Where Temple's bound loses for ¹A′, ³A′ and ³A″ in LiHeH⁴⁺ (triangle with sides R and 3R/2 at 60°, R = 1.25 bohr)

Two electrons move in the continuum around fixed nuclei: H is a distance R from Li and He is 3R/2 from it, at an angle of 60°, where R = 1.25. In atomic units Ĥ = h₁ + h₂ + 1/r₁₂, with h = −∇²/2 − 1/r_H − 3/r_Li − 2/r_He. Energies omit the nuclear repulsion, 3/1.25 + 2/1.654 + 6/1.875 ≈ 6.809. The point group is Cs, with H at (0.91, 0, 0), Li at (−0.10, −0.75, 0) and He at (−0.31, 1.12, 0). In each of the sectors ¹A′ (totally symmetric), ³A′ and ³A″ (transforming like z), the levels are E₀ ≤ E₁ ≤ …, with each multiplet counted once. How is a trial function's residual spread over kinetic energy, and what does weighting it gain?

Bounds are rounded outwards (lower ones and ρ down, upper ones up), and gaps and percentages come from the printed numbers. Gaps, w and w·m are rounded up, and shares of ‖r‖² down.

Certified lower bounds on the levels of h include −6.411 (1a′), −4.282 (2a′), −3.266 (3a′), −2.767 (1a″), −2.511 (4a′), −1.916 (2a″) and −1.686 (3a″). Their sums bound the levels of Ĥ, as the repulsion is positive. Bazley's projection, 1/r₁₂ ≥ (Q r₁₂ Q)⁻¹ with Q spanned by the pairs of 39 orbitals, restores part of it:

sector | some low configurations without repulsion | Bazley's E₀ ≥ | Bazley's E₁ ≥
¹A′ | (1a′)² −12.822, 1a′ 2a′ −10.693, 1a′ 3a′ −9.677 | −11.278 | −10.018
³A′ | 1a′ 2a′ −10.693, 1a′ 3a′ −9.677, 1a′ 4a′ −8.922 | −10.102 | −8.969
³A″ | 1a′ 1a″ −9.178, 1a′ 2a″ −8.327, 1a′ 3a″ −8.097 | −8.491 | −7.813

For a normalized ψ of K symmetrized correlated Gaussians, λ = ⟨Ĥ⟩ is an upper bound and r = (Ĥ − λ)ψ is the residual. If λ < ρ ≤ E₁, then (Ĥ − E₀)(Ĥ − ρ) ≥ 0, which gives Temple's E₀ ≥ λ − ‖r‖²/(ρ − λ). Even with half its kinetic energy, h is certified to stay above −12. So with T the electrons' kinetic energy and any s > 0, Ĥ + c ≥ (T + s)/2 for c = 24 + s/2. Dividing the product by Ĥ + c discounts the residual's short wavelengths, and gives the weighted bound E₀ ≥ λ − μ(ρ + c)/(ρ − λ) for a certified μ ≥ 2⟨r|(T + s)⁻¹|r⟩. Both norms are rounded up far enough to cover the rounding of λ.

Both norms come from m(t) = ⟨r|exp(−tT)|r⟩, in which kinetic energies above about 1/t are damped: ‖r‖² = m(0), and μ must be at least 2∫exp(−st)m(t)dt over t > 0. That integrand is convex, so trapezoids overestimate it, and any μ ≥ Σ w·m will do. The weight w is exp(−st) times the lengths of the intervals beside t, with 2/s for the unbounded one. Each sector's first table has m for several bases, and that sum for the largest, all rounded up. Its second compares some smaller bases' gaps with their error, estimated by the height δ of their λ above the best one.

¹A′ has ρ = −10.018, s = 5 and c = 26.5:

t | m, K = 16 | m, K = 64 | m, K = 256 | w | w·m
0 | 9.06 | 1.79 | 0.353 | 1.00×10⁻⁶ | 3.53×10⁻⁷
1×10⁻⁶ | not computed | not computed | 0.0276 | 5.00×10⁻⁶ | 1.38×10⁻⁷
5×10⁻⁶ | not computed | not computed | 0.00899 | 1.90×10⁻⁵ | 1.71×10⁻⁷
2×10⁻⁵ | not computed | 0.191 | 0.00301 | 9.50×10⁻⁵ | 2.86×10⁻⁷
0.0001 | 2.60 | 0.0765 | 0.000887 | 0.000480 | 4.26×10⁻⁷
0.0005 | 1.01 | 0.0233 | 0.000299 | 0.00190 | 5.69×10⁻⁷
0.002 | 0.441 | 0.00734 | 0.000119 | 0.00941 | 1.12×10⁻⁶
0.01 | 0.110 | 0.00187 | 3.05×10⁻⁵ | 0.0457 | 1.40×10⁻⁶
0.05 | 0.0199 | 0.000431 | 4.66×10⁻⁶ | 0.148 | 6.90×10⁻⁷
0.2 | 0.00358 | 6.48×10⁻⁵ | 5.39×10⁻⁷ | 0.203 | 1.10×10⁻⁷

The sum is at most 5.27×10⁻⁶. With μ = 5.27×10⁻⁶ and λ = −11.1427311 the gap is 5.27×10⁻⁶·16.482/1.1247311 ≤ 0.0000773, against Temple's 0.353/1.1247311 ≤ 0.314. So E₀ ∈ [−11.1428084, −11.1427311].

K | λ | δ | ‖r‖² | μ | Temple gap/δ | weighted gap/δ
1 | −10.323 | 0.820 | 39.0 | 1.35 | 156 | 89
2 | −10.903 | 0.240 | 35.2 | 0.420 | 166 | 33
4 | −11.045 | 0.0977 | 25.5 | 0.153 | 254 | 25
8 | −11.111 | 0.0317 | 14.0 | 0.0591 | 404 | 28
32 | −11.1415 | 0.00123 | 4.10 | 0.00286 | 2967 | 34

³A′ has ρ = −8.969, s = 5 and c = 26.5:

t | m, K = 16 | m, K = 64 | m, K = 256 | w | w·m
0 | 9.04 | 2.21 | 0.325 | 1.00×10⁻⁶ | 3.25×10⁻⁷
1×10⁻⁶ | not computed | not computed | 0.0267 | 5.00×10⁻⁶ | 1.34×10⁻⁷
5×10⁻⁶ | not computed | not computed | 0.00951 | 1.90×10⁻⁵ | 1.81×10⁻⁷
2×10⁻⁵ | not computed | 0.377 | 0.00392 | 9.50×10⁻⁵ | 3.73×10⁻⁷
0.0001 | 3.55 | 0.117 | 0.00142 | 0.000480 | 6.82×10⁻⁷
0.0005 | 1.32 | 0.0343 | 0.000484 | 0.00190 | 9.20×10⁻⁷
0.002 | 0.460 | 0.0108 | 0.000177 | 0.00941 | 1.67×10⁻⁶
0.01 | 0.118 | 0.00272 | 4.69×10⁻⁵ | 0.0457 | 2.15×10⁻⁶
0.05 | 0.0236 | 0.000549 | 8.06×10⁻⁶ | 0.148 | 1.20×10⁻⁶
0.2 | 0.00351 | 8.05×10⁻⁵ | 9.24×10⁻⁷ | 0.203 | 1.88×10⁻⁷

The sum is at most 7.83×10⁻⁶. With μ = 7.83×10⁻⁶ and λ = −10.086535 the gap is 7.83×10⁻⁶·17.531/1.117535 ≤ 0.000123, against Temple's 0.325/1.117535 ≤ 0.291. So E₀ ∈ [−10.086658, −10.086535].

K | λ | δ | ‖r‖² | μ | Temple gap/δ | weighted gap/δ
2 | −9.655 | 0.432 | 27.9 | 0.591 | 94 | 35
4 | −9.965 | 0.122 | 21.0 | 0.193 | 173 | 28
8 | −10.046 | 0.0405 | 13.2 | 0.0552 | 303 | 22
16 | −10.076 | 0.0105 | 9.04 | 0.0191 | 778 | 29
32 | −10.0847 | 0.00184 | 5.06 | 0.00403 | 2465 | 34

³A″ has ρ = −7.813, s = 5 and c = 26.5:

t | m, K = 16 | m, K = 64 | m, K = 256 | w | w·m
0 | 5.43 | 1.78 | 0.323 | 5.00×10⁻⁶ | 1.62×10⁻⁶
5×10⁻⁶ | not computed | not computed | 0.0135 | 2.00×10⁻⁵ | 2.70×10⁻⁷
2×10⁻⁵ | not computed | 0.239 | 0.00652 | 9.50×10⁻⁵ | 6.20×10⁻⁷
0.0001 | 1.38 | 0.0700 | 0.00280 | 0.000480 | 1.35×10⁻⁶
0.0005 | 0.465 | 0.0252 | 0.00116 | 0.00190 | 2.21×10⁻⁶
0.002 | 0.229 | 0.00960 | 0.000516 | 0.00941 | 4.86×10⁻⁶
0.01 | 0.0759 | 0.00305 | 0.000177 | 0.0457 | 8.09×10⁻⁶
0.05 | 0.0190 | 0.000681 | 3.99×10⁻⁵ | 0.148 | 5.91×10⁻⁶
0.2 | 0.00320 | 0.000113 | 5.76×10⁻⁶ | 0.203 | 1.17×10⁻⁶

The sum is at most 2.61×10⁻⁵. With μ = 2.61×10⁻⁵ and λ = −8.472604 the gap is 2.61×10⁻⁵·18.687/0.659604 ≤ 0.000740, against Temple's 0.323/0.659604 ≤ 0.490. So E₀ ∈ [−8.473344, −8.472604].

K | λ | δ | ‖r‖² | μ | Temple gap/δ | weighted gap/δ
2 | −8.268 | 0.205 | 22.4 | 0.325 | 240 | 65
4 | −8.397 | 0.0756 | 16.0 | 0.102 | 362 | 43
8 | −8.448 | 0.0246 | 9.01 | 0.0360 | 577 | 43

At most 2.72 m(t) of ‖r‖² can lie at kinetic energies T < 1/t, so the rest lies higher. That share is shown for the largest basis, using a lower bound on its ‖r‖². The table also gives the factors by which the error and the two norms fall as K grows, and the enclosure's width relative to the ionization energy (the ion's ground energy, from a separate trial function, less this level's upper bound: −6.402 + 11.142 = 4.740 for ¹A′, −6.402 + 10.086 = 3.684 for ³A′, −6.402 + 8.472 = 2.070 for ³A″).

sector | share of ‖r‖² | K | δ falls by | μ by | ‖r‖² by | width | seconds for the largest basis
¹A′ | 1 − 2.72·0.0276/0.351 ≥ 78% at T > 1000000 | 4 → 32 | 79 | 53 | 6.2 | 0.0016% | 52
³A′ | 1 − 2.72·0.0267/0.324 ≥ 77% at T > 1000000 | 8 → 32 | 22 | 14 | 2.6 | 0.0033% | 52
³A″ | 1 − 2.72·0.0135/0.321 ≥ 88% at T > 200000 | 2 → 8 | 8.3 | 9.0 | 2.5 | 0.036% | 81